Temple's bound by hand for the lowest S level of charges −2, −1, +4 with masses 2, 1, ∞

Particles 1, 2 and 3 have charges −2, −1, +4 and masses 2, 1, ∞, and move in continuous space. With ħ = 1,
H = p₁²/4 + p₂²/2 − 8/r₁ − 4/r₂ + 2/r₁₂,
where r₁ and r₂ are measured from particle 3.
The S sector has L = 0 and even parity. Its continuum starts at E∞ = −64, the 1s energy of the pair (1, 3). Enclose its lowest level E₁ with a single exponential, relative to the binding energy B = E∞ − E₁.

Bounds are rounded outwards (lower ones down, upper ones up). Gaps and the final percentages come from the printed numbers.

The next level. Removing the positive term 2/r₁₂ lowers the first levels to −72 (1s1s), −66 (1s2s), −584/9 (1s3s) and −64.5 (1s4s). On 1s1s, 1s2s and 1s3s, r₁₂ has the matrix D ≈ [0.38975, −0.13671, −0.059367; −0.13671, 1.5038, −0.46171; −0.059367, −0.46171, 3.3767], and by Cauchy–Schwarz 1/r₁₂ is at least the operator that is D⁻¹ on them and 0 elsewhere (Bazley's projection). Adding 2D⁻¹ to their energies gives [−66.6545, 0.5374, 0.1675; 0.5374, −64.5577, 0.2067; 0.1675, 0.2067, −64.2654], with eigenvalues −66.789, −64.598 and −64.090. 1s4s and the higher states stay put, so, rounding down, E₂ ≥ −64.6. With no level in between, (H − E₁)(H + 64.6) ≥ 0, which is Temple's E₁ ≥ ⟨H⟩ − σ²/(−64.6 − ⟨H⟩) for a state with ⟨H⟩ < −64.6 and variance σ².

An uncorrelated function. Take φ = exp(−16r₁ − 0.6r₂), with θᵢ the angle at particle i:
Hφ/φ = −64.18 − 3.4/r₂ + 2/r₁₂.
Here ⟨1/r₂⟩ = 0.6 and ⟨1/r₁₂⟩ ≈ 0.5985, so ⟨H⟩ ≈ −64.180 − 2.040 + 1.197 = −65.023, which rounds up to −65.02. Also ⟨1/r₁₂²⟩ ≈ 0.7097, ⟨1/r₂²⟩ = 0.72 and ⟨1/(r₂r₁₂)⟩ = 23472/34445. The covariances of 1/r₂ and 1/r₁₂ are
[0.360, 0.322; 0.322, 0.351].
Weighted by the coefficients in Hφ/φ, the diagonal gives 4.16 + 1.40 and the cross terms −4.38, so σ² ≈ 1.18. Subtracting 1.18/0.42 gives −67.83 ≤ E₁ ≤ −65.02.

For scale, a separate calculation with 91 Hylleraas terms gives −66.1348 ≤ E₁ ≤ −66.1314, whose upper end gives B ≈ 2.13. These are several choices of exp(−αr₁ − βr₂ + γr₁₂), some tuned on a coarse grid:
choice | α, β, γ | E₁ ≤ | σ² | E₁ ≥ | gap/B
hydrogenic | 16, 4, 0 | −64.57 | 45.8 | none, as ⟨H⟩ > −64.6 | –
tuned for ⟨H⟩ at γ = 0 | 16, 2.2, 0 | −66.10 | 8.53 | −71.79 | 2.7
tuned for Temple at γ = 0 | 16, 0.6, 0 | −65.02 | 1.18 | −67.83 | 1.3
tuned for ⟨H⟩ | 16, 2.4, 0.2 | −66.11 | 6.17 | −70.20 | 1.9
tuned for Temple | 16, 0.6, 0 | −65.02 | 1.18 | −67.83 | 1.3
exact cusps | 16, 4, 4/3 | −65.64 | 35.2 | −99.5 | 16

One more term, ψ = (1 + t f) exp(−16r₁ − 0.6r₂), with t chosen for the lower bound:
f | t | E₁ ≤ | σ² | E₁ ≥ | gap/B
r₂² | −0.0092 | −65.087 | 1.32 | −67.80 | 1.3
The table leaves out f = r₁₂, r₁₂², r₁r₂ cos θ₃, (r₁ − r₂)², r₁r₂, r₁, r₂ and (r₁₂ − r₂), each of which removes under 3% of the lower bound's error. For f = r₂², in Lehmann's form, E₁ ≥ −64.6 + ‖(H + 64.6)ψ‖²/⟨ψ|H + 64.6|ψ⟩ ≈ −64.6 − (1.363 + 2.702t + 16.14t²)/(0.4231 + 4.997e-5t − 40.97t²), which at t = −0.0092 is at least −67.80.

Measured from −66.1314, that function's upper bound is 49% of B higher and its lower bound 78% lower, against 280% without repulsion. Bazley's small matrix itself gives E₁ ≥ −66.79, which is 31% lower, and so beats every Temple bound from these one- and two-term functions.